Bounds from concavity in the Hubbard model on the Cairo pentagonal lattice at n = 1

Spin-½ electrons move on an infinite two-dimensional lattice with sites A, B, C, D, E and F in each cell. Each cell's bonds, with the far end's cell offset in brackets, are of two types:
  α: A–C, A–E, B–D, B–E, B–F(1,0), D–A(1,0), B–C(0,1), F–A(0,1)
  β: C–D, E–F
Coordination numbers are 4 for A and B, and 3 for C, D, E and F.

  H = −Σ_bonds t T_ij + Σ_sites U d_i,

with T_ij = Σ_σ (c†_iσ c_jσ + h.c.), n_i = n_i↑ + n_i↓ and d_i = n_i↑ n_i↓. Here t = 1 and U = 4. There is n = 1 electron per site, and e is the ground-state energy per site. What do energy bounds at other values of U prove about w = ⟨∂H/∂U⟩ per site, in any ground state at U = 4?

Bounds on e and w are rounded outwards (lower ones down, upper ones up), and a tiny safety margin can shift even round values. Gaps come from the printed numbers.

Here w = (1/3)⟨d_i on A and B⟩ + (2/3)⟨d_i on C, D, E and F⟩, averaged over equivalent terms. The ground state at U = 4 is a trial state at any other U, so e(U) ≤ e(4) + (U − 4)w. A lower bound at a larger U therefore limits w from below, and one at a smaller U from above.

Lower bounds come from Anderson's argument. In a symmetry-averaged state equivalent terms have equal means, so one cell of H − μ Σ n_i has the same mean as any cluster operator h with the same total coefficient for each type of term. That mean is at least the lowest level of h over all particle numbers. The equivalent sites are A ~ B and C ~ D ~ E ~ F. The coefficients are optimized on the sites A00 B00 E00 F00, and then on B00 D00 A10 B10 E10 F10 A11 C11, there with T_ij and S_i·S_j allowed on further pairs (S_i the spin at i), in 4 s a point. Sites are named by position, so B10 is site B of cell (1,0). Upper bounds are from mean-field states or strips in matrix-product states of bond dimension up to 64. The gap between the two is given relative to the energy that the upper bound gains over uncorrelated sites, filled at random so as to minimize just the on-site terms. These have energy 0.

At U = 4, with sites numbered from 1 as listed, the coefficients on four sites, at μ = 2, round to
  h = −8(T_13 + T_23)/2 − 2 T_34 + 8(d_1 + d_2)/2 + 16.23 d_3 − 0.23 d_4 − 4(n_1 + n_2)/2 − 8.12 n_3 + 0.12 n_4.
With 0, 1, 2, … electrons the lowest levels are about 0.00, −11.74, −18.33, −19.553, −19.550, −19.544, −18.32, −11.73, 0.00. The proved minimum gives e ≥ [−19.5528 + 2 × 6]/6 ≥ −1.259.

At U = 8, the coefficients on four sites, at μ = 4, round to
  h = −8(T_13 + T_23)/2 − 2 T_34 + 16(d_1 + d_2)/2 + 32.26 d_3 − 0.26 d_4 − 8(n_1 + n_2)/2 − 16.13 n_3 + 0.13 n_4.
The levels are about 0.00, −18.54, −26.02, −28.900, −28.899, −28.900, −26.02, −18.54, 0.00. The proved minimum gives e ≥ [−28.8997 + 4 × 6]/6 ≥ −0.817.

The table's other lower bounds, including all those on 8 sites, come from separate certificates that are not shown. Unless stated otherwise, what follows uses the better lower bound in each row.
U | lower bound, 4 sites | lower bound, 8 sites | upper bound | gap
0 | −2.001 | −1.832 | – | –
1 | −1.784 | −1.593 | – | –
2 | −1.588 | −1.378 | −1.061 | 30%
3 | −1.413 | −1.189 | – | –
4 | −1.259 | −1.027 | −0.665 | 54%
6 | −1.006 | −0.787 | – | –
8 | −0.817 | −0.623 | −0.381 | 64%
12 | −0.574 | −0.429 | – | –
16 | −0.435 | −0.325 | – | –

The chords from U = 4 are:
  to 0: w ≤ (−0.665 + 1.832)/4 ≤ 0.292
  to 1: w ≤ (−0.665 + 1.593)/3 ≤ 0.310
  to 2: w ≤ (−0.665 + 1.378)/2 ≤ 0.357
  to 3: w ≤ (−0.665 + 1.189) ≤ 0.524
  to 6: w ≥ (−0.787 + 0.665)/2 ≥ −0.061
  to 8: w ≥ (−0.623 + 0.665)/4 ≥ 0.010
  to 12: w ≥ (−0.429 + 0.665)/8 ≥ 0.029
  to 16: w ≥ (−0.325 + 0.665)/12 ≥ 0.028
So 0.029 ≤ w ≤ 0.292, from U = 12 and 0. The trial state has 0.135 (uncertified). With four sites the range is 0.019 to 0.334. The short chord to 6 is not the best, and over so small a step the gap 0.362 amounts to 0.18 in w.

At U = 2 the best chords go to 8 and 0: w ≥ (−0.623 + 1.061)/6 ≥ 0.073 and w ≤ (−1.061 + 1.832)/2 ≤ 0.386, against 0.250 in the trial state.
At U = 8 the best chords go to 16 and 4: w ≥ (−0.325 + 0.381)/8 ≥ 0.007 and w ≤ (−0.381 + 1.027)/4 ≤ 0.162, against 0.042 in the trial state.
These two ranges overlap, so they do not prove that w changes at all. Concavity also fills in the table: e(5) is at least the average of −1.027 and −0.787, so at least −0.907, and at most −0.665 + 1 × (0.292) ≤ −0.373.